Ising dimerized zigzag chain, with J₁, J₂, J₃, J₄, J₅, J₆ and h

Each cell of an infinite dimerized zigzag chain has spins a and b, each ±1. A prime marks a spin of the previous cell, and a double prime one of the cell before that. The energy is the sum over cells of w = J₁ab + J₂ab′ + J₃(aa′ + bb′) + J₄ba′ + J₅ab″ + J₆(abb′ + aa′b′) − h(a + b). Bound the least energy per cell, E₀, over all sequences, for (J₁, J₂, J₃, J₄, J₅, J₆, h) = (−5, 7, −7, −5, 6, 1, 1), (2, −1, −2, 2, −2, 2, 2) and (−2, 1, 1, 1, 1, −1, 2).

Write a cell (a, b) as U = ++, X = +−, Y = −+ or D = −−. A sequence is a walk v → v′ on 16 states, the last two cells, and w(x) is the cost of appending x. For any function u, u(v′) − u(v) telescopes, so E₀ ≥ min [w + u(v′) − u(v)] over all steps. Any cycle's mean cost is an upper bound, and the best u reaches the minimum mean cycle.

For (−5, 7, −7, −5, 6, 1, 1), no step is cheaper than appending U to XX, so E₀ ≥ −5 − 7 − 5 − 6 − 2 − 2 = −27. Let fₖ(v) = min [w + fₖ₋₁(v′)], with f₀ = 0, be the least cost of k steps from v.

v | w(U) | w(X) | w(Y) | w(D) | f₁ | f₂ | f₃ | f₄ | f₅
UU | −11 | 23 | −15 | 3 | −15 | −34 | −57 | −74 | −95
UX | −15 | −5 | 17 | 3 | −15 | −38 | −55 | −72 | −95
UY | 11 | 25 | −17 | −19 | −19 | −42 | −59 | −80 | −103
UD | 11 | 1 | 11 | −23 | −23 | −34 | −61 | −84 | −101
XU | −23 | 11 | −3 | 15 | −23 | −38 | −57 | −80 | −97
XX | −27 | −17 | 29 | 15 | −27 | −50 | −67 | −84 | −107
XY | −1 | 13 | −5 | −7 | −7 | −30 | −47 | −68 | −91
XD | −1 | −11 | 23 | −11 | −11 | −38 | −61 | −78 | −95
YU | −11 | 23 | −15 | 3 | −15 | −34 | −57 | −74 | −95
YX | −15 | −5 | 17 | 3 | −15 | −38 | −55 | −72 | −95
YY | 11 | 25 | −17 | −19 | −19 | −42 | −59 | −80 | −103
YD | 11 | 1 | 11 | −23 | −23 | −34 | −61 | −84 | −101
DU | −23 | 11 | −3 | 15 | −23 | −38 | −57 | −80 | −97
DX | −27 | −17 | 29 | 15 | −27 | −50 | −67 | −84 | −107
DY | −1 | 13 | −5 | −7 | −7 | −30 | −47 | −68 | −91
DD | −1 | −11 | 23 | −11 | −11 | −38 | −61 | −78 | −95

Cutting the walk into free pieces of k steps gives E₀ ≥ min fₖ/k = −27, −25, −67/3, −21, −107/5. Karp's algorithm finds the cycle (UUYDDX), which gives E₀ ≤ −59/3, leaving gaps of 21%, 15%, 7.7%, 3.8%, 5.0%. Gaps are relative to the full range of the energy per cell, from the minimum to the maximum mean cycle, 104/3. Take u = min [fₖ + (59/3)k] over k = 0 to 5. Then no excess Δ = w + u(v′) − u(v) + 59/3 is negative:

v | u | Δ(U) | Δ(X) | Δ(Y) | Δ(D)
UU | 0 | 26/3 | 128/3 | 0 | 52/3
UX | 0 | 4/3 | 4 | 110/3 | 62/3
UY | −14/3 | 106/3 | 148/3 | 8/3 | 0
UD | −16/3 | 98/3 | 46/3 | 36 | 0
XU | −10/3 | 0 | 34 | 46/3 | 98/3
XX | −32/3 | 0 | 8/3 | 178/3 | 130/3
XY | 0 | 56/3 | 98/3 | 10 | 22/3
XD | −2 | 52/3 | 0 | 134/3 | 26/3
YU | 0 | 26/3 | 128/3 | 0 | 52/3
YX | 0 | 4/3 | 4 | 110/3 | 62/3
YY | −14/3 | 106/3 | 148/3 | 8/3 | 0
YD | −16/3 | 98/3 | 46/3 | 36 | 0
DU | −10/3 | 0 | 34 | 46/3 | 98/3
DX | −32/3 | 0 | 8/3 | 178/3 | 130/3
DY | 0 | 56/3 | 98/3 | 10 | 22/3
DD | −2 | 52/3 | 0 | 134/3 | 26/3

Δ vanishes along DX → XU → UU → UY → YD → DD → DX, which repeats (UUYDDX), so E₀ = (J₁ − J₂ + 2J₃ + 3J₄ − 3J₅)/3 = −59/3. No other cycle ties. A cheapest fault, …(UUYDDX) UUYYDDX (UUYDDX)…, pays 8/3 on UY → YY. Now vary J₃ alone. As E₀ is concave, certificates at the crossings and limits (not shown) prove the whole table.

a ground state | E₀ | range
(X) | 2J₃ − 3 | J₃ ≤ −9
(UUYDDX) | (2J₃ − 45)/3 | −9 ≤ J₃ ≤ 9/2
(UYDX) | −12 | 9/2 ≤ J₃ ≤ 11/2
(UD) | −1 − 2J₃ | J₃ ≥ 11/2

For (2, −1, −2, 2, −2, 2, 2), no step is cheaper than appending X to UX, so E₀ ≥ −2 + 1 − 4 − 2 − 2 = −9.

v | w(U) | w(X) | w(Y) | w(D) | f₁ | f₂ | f₃ | f₄ | f₅
UU | −3 | −7 | −1 | 11 | −7 | −16 | −21 | −26 | −31
UX | −5 | −9 | 9 | 5 | −9 | −14 | −19 | −24 | −33
UY | −7 | −3 | −5 | 15 | −7 | −14 | −23 | −28 | −33
UD | −1 | 3 | −3 | 1 | −3 | −12 | −19 | −26 | −35
XU | 1 | −3 | −5 | 7 | −5 | −12 | −19 | −28 | −33
XX | −1 | −5 | 5 | 1 | −5 | −10 | −15 | −22 | −29
XY | −3 | 1 | −9 | 11 | −9 | −16 | −23 | −32 | −37
XD | 3 | 7 | −7 | −3 | −7 | −16 | −23 | −30 | −39
YU | −3 | −7 | −1 | 11 | −7 | −16 | −21 | −26 | −31
YX | −5 | −9 | 9 | 5 | −9 | −14 | −19 | −24 | −33
YY | −7 | −3 | −5 | 15 | −7 | −14 | −23 | −28 | −33
YD | −1 | 3 | −3 | 1 | −3 | −12 | −19 | −26 | −35
DU | 1 | −3 | −5 | 7 | −5 | −12 | −19 | −28 | −33
DX | −1 | −5 | 5 | 1 | −5 | −10 | −15 | −22 | −29
DY | −3 | 1 | −9 | 11 | −9 | −16 | −23 | −32 | −37
DD | 3 | 7 | −7 | −3 | −7 | −16 | −23 | −30 | −39

So E₀ ≥ min fₖ/k = −9, −8, −23/3, −8, −39/5. Karp's algorithm finds the cycle (UXXDYY), which gives E₀ ≤ −19/3, leaving gaps of 21%, 13%, 11%, 13%, 12%. Gaps are relative to the full range, 38/3. Take u = min [fₖ + (19/3)k] over k = 0 to 5. Then no excess Δ = w + u(v′) − u(v) + 19/3 is negative:

v | u | Δ(U) | Δ(X) | Δ(Y) | Δ(D)
UU | −10/3 | 10/3 | 0 | 14/3 | 52/3
UX | −8/3 | 4/3 | 0 | 34/3 | 20/3
UY | −4 | 0 | 14/3 | 4/3 | 22
UD | −10/3 | 6 | 38/3 | 0 | 10/3
XU | −8/3 | 20/3 | 10/3 | 0 | 38/3
XX | 0 | 8/3 | 4/3 | 14/3 | 0
XY | −20/3 | 20/3 | 34/3 | 0 | 62/3
XD | −22/3 | 14 | 62/3 | 0 | 10/3
YU | −10/3 | 10/3 | 0 | 14/3 | 52/3
YX | −8/3 | 4/3 | 0 | 34/3 | 20/3
YY | −4 | 0 | 14/3 | 4/3 | 22
YD | −10/3 | 6 | 38/3 | 0 | 10/3
DU | −8/3 | 20/3 | 10/3 | 0 | 38/3
DX | 0 | 8/3 | 4/3 | 14/3 | 0
DY | −20/3 | 20/3 | 34/3 | 0 | 62/3
DD | −22/3 | 14 | 62/3 | 0 | 10/3

Δ vanishes along YY → YU → UX → XX → XD → DY → YY, which repeats (UXXDYY), so E₀ = (J₂ + 2J₃ + 3J₅ − J₁ − 3J₄)/3 = −19/3. No other cycle ties. A cheapest fault, …(UXXDYY) Y (UXXDYY)…, pays 4/3 on YY → YY. Now vary h ≥ 0 alone.

a ground state | E₀ | range
(D) | 2h − 7 | 0 ≤ h ≤ 1/3
(UXXDYY) | −19/3 | 1/3 ≤ h ≤ 7/3
(UXUY) | −4 − h | 7/3 ≤ h ≤ 5
(U) | 1 − 2h | h ≥ 5

For (−2, 1, 1, 1, 1, −1, 2), no step is cheaper than appending U to XD, so E₀ ≥ −2 − 1 − 2 − 1 − 1 − 4 = −11.

v | w(U) | w(X) | w(Y) | w(D) | f₁ | f₂ | f₃ | f₄
UU | −3 | 3 | 3 | −3 | −3 | −12 | −17 | −22
UX | −3 | 3 | −1 | 1 | −3 | −10 | −15 | −20
UY | −5 | 5 | 1 | −1 | −5 | −10 | −17 | −22
UD | −9 | 1 | 1 | 7 | −9 | −14 | −19 | −26
XU | −5 | 1 | 5 | −1 | −5 | −10 | −17 | −22
XX | −5 | 1 | 1 | 3 | −5 | −10 | −15 | −22
XY | −7 | 3 | 3 | 1 | −7 | −10 | −19 | −24
XD | −11 | −1 | 3 | 9 | −11 | −16 | −21 | −28
YU | −3 | 3 | 3 | −3 | −3 | −12 | −17 | −22
YX | −3 | 3 | −1 | 1 | −3 | −10 | −15 | −20
YY | −5 | 5 | 1 | −1 | −5 | −10 | −17 | −22
YD | −9 | 1 | 1 | 7 | −9 | −14 | −19 | −26
DU | −5 | 1 | 5 | −1 | −5 | −10 | −17 | −22
DX | −5 | 1 | 1 | 3 | −5 | −10 | −15 | −22
DY | −7 | 3 | 3 | 1 | −7 | −10 | −19 | −24
DD | −11 | −1 | 3 | 9 | −11 | −16 | −21 | −28

So E₀ ≥ min fₖ/k = −11, −8, −7, −7. Karp's algorithm finds the cycle (UUD), which gives E₀ ≤ −17/3, leaving gaps of 36%, 16%, 9.1%, 9.1%. Gaps are relative to the full range, 44/3. Take u = min [fₖ + (17/3)k] over k = 0 to 4. Then no excess Δ = w + u(v′) − u(v) + 17/3 is negative:

v | u | Δ(U) | Δ(X) | Δ(Y) | Δ(D)
UU | −2/3 | 8/3 | 28/3 | 28/3 | 0
UX | 0 | 8/3 | 26/3 | 8/3 | 4/3
UY | 0 | 0 | 32/3 | 20/3 | 4/3
UD | −10/3 | 0 | 10 | 8 | 32/3
XU | 0 | 0 | 20/3 | 32/3 | 4/3
XX | 0 | 2/3 | 20/3 | 14/3 | 10/3
XY | −2 | 0 | 32/3 | 32/3 | 16/3
XD | −16/3 | 0 | 10 | 12 | 44/3
YU | −2/3 | 8/3 | 28/3 | 28/3 | 0
YX | 0 | 8/3 | 26/3 | 8/3 | 4/3
YY | 0 | 0 | 32/3 | 20/3 | 4/3
YD | −10/3 | 0 | 10 | 8 | 32/3
DU | 0 | 0 | 20/3 | 32/3 | 4/3
DX | 0 | 2/3 | 20/3 | 14/3 | 10/3
DY | −2 | 0 | 32/3 | 32/3 | 16/3
DD | −16/3 | 0 | 10 | 12 | 44/3

Δ vanishes along UD → DU → UU → UD, which repeats (UUD), so E₀ = (3J₁ − J₂ − 2J₃ − J₄ − J₅ + 2J₆ − 2h)/3 = −17/3. No other cycle ties. A cheapest fault, …(UUD) UD (UUD)…, pays 4/3 on DU → UD. Now vary J₆ alone.

a ground state | E₀ | range
(U) | 2J₆ − 1 | J₆ ≤ −3
(UUD) | (2J₆ − 15)/3 | −3 ≤ J₆ ≤ 0
(UD) | −5 | 0 ≤ J₆ ≤ 8/3
(UYX) | (1 − 6J₆)/3 | J₆ ≥ 8/3